Diamagnetism and the Landau bound combined

(a) A particle in the plane has H = Π² + V, where Π = p − A and ħ = 2m = 1. The field curl A is B = r² + 4, and V = 2r². Enclose its lowest energy E₀ over all angular momenta.
(b) As in (a), with V = 3r².

Bounds are rounded outwards (lower ones down, upper ones up). Gaps and percentages come from the rounded numbers as printed.

(a) As [Π₁, Π₂] = iB, Π² − B is a square. By the diamagnetic inequality also Π² ≥ div W − W² for any radial field W, with div W = W′ + W/r. Mixing them in shares θ and 1 − θ gives H ≥ U = V + θB + (1 − θ)(div W − W²).

θ = 1 has U = 3r² + 4, and so E₀ ≥ 4.

θ = 0 with W = 4r/3 has
  U = 2r² + (8/3 − 16r²/9) = 2r²/9 + 8/3
  U − 8/3 = 2r²/9 ≥ 0
so E₀ ≥ 8/3 > 2.666.

θ = 9/10 with W = 16r/3 has
  U = 2r² + (9/10)(r² + 4) + (1/10)(32/3 − 256r²/9) = r²/18 + 14/3
  U − 14/3 = r²/18 ≥ 0
so E₀ ≥ 14/3 > 4.666.

Upper bound. Take A azimuthal, of size r³/4 + 2r. Radial states see the potential r⁶/16 + r⁴ + 6r². The state ψ = e^(−ar²/2) has ⟨rⁿ⁺²⟩/⟨rⁿ⟩ = (n + 2)/(2a), and kinetic energy a. So ⟨H⟩ = a + 3/(8a³) + 2/a² + 6/a, which has a minimum near a = 2.76, and a = 8/3 gives E₀ ≤ 8/3 + 81/4096 + 9/32 + 9/4 = 64115/12288 < 5.218.

So 4.666 ≤ E₀ ≤ 5.218, a gap of 12% of ⟨Π²⟩ (4.48). Numerically (uncertified) E₀ ≈ 5.2103. On the same scale the lower bounds 4.000, 2.666 and 4.666 miss it by 27%, 57% and 12%, and the upper by 0.17%.

(b) θ = 1 has U = 4r² + 4, and so E₀ ≥ 4.

θ = 0 with W = 5r/3 has
  U = 3r² + (10/3 − 25r²/9) = 2r²/9 + 10/3
  U − 10/3 = 2r²/9 ≥ 0
so E₀ ≥ 10/3 > 3.33.

θ = 3/4 with W = 15r/4 has
  U = 3r² + (3/4)(r² + 4) + (1/4)(15/2 − 225r²/16) = 15r²/64 + 39/8
  U − 39/8 = 15r²/64 ≥ 0
so E₀ ≥ 39/8 > 4.87.

Upper bound. Take A azimuthal, of size r³/4 + 2r. Radial states see the potential r⁶/16 + r⁴ + 7r². The state ψ = e^(−ar²/2) has ⟨rⁿ⁺²⟩/⟨rⁿ⟩ = (n + 2)/(2a), and kinetic energy a. So ⟨H⟩ = a + 3/(8a³) + 2/a² + 7/a, which has a minimum near a = 2.92, and a = 3 gives E₀ ≤ 3 + 1/72 + 2/9 + 7/3 = 401/72 < 5.57.

So 4.87 ≤ E₀ ≤ 5.57, a gap of 15% of ⟨Π²⟩ (4.53). Numerically (uncertified) E₀ ≈ 5.564. On the same scale the lower bounds 4.00, 3.33 and 4.87 miss it by 35%, 49% and 15%, and the upper by 0.13%.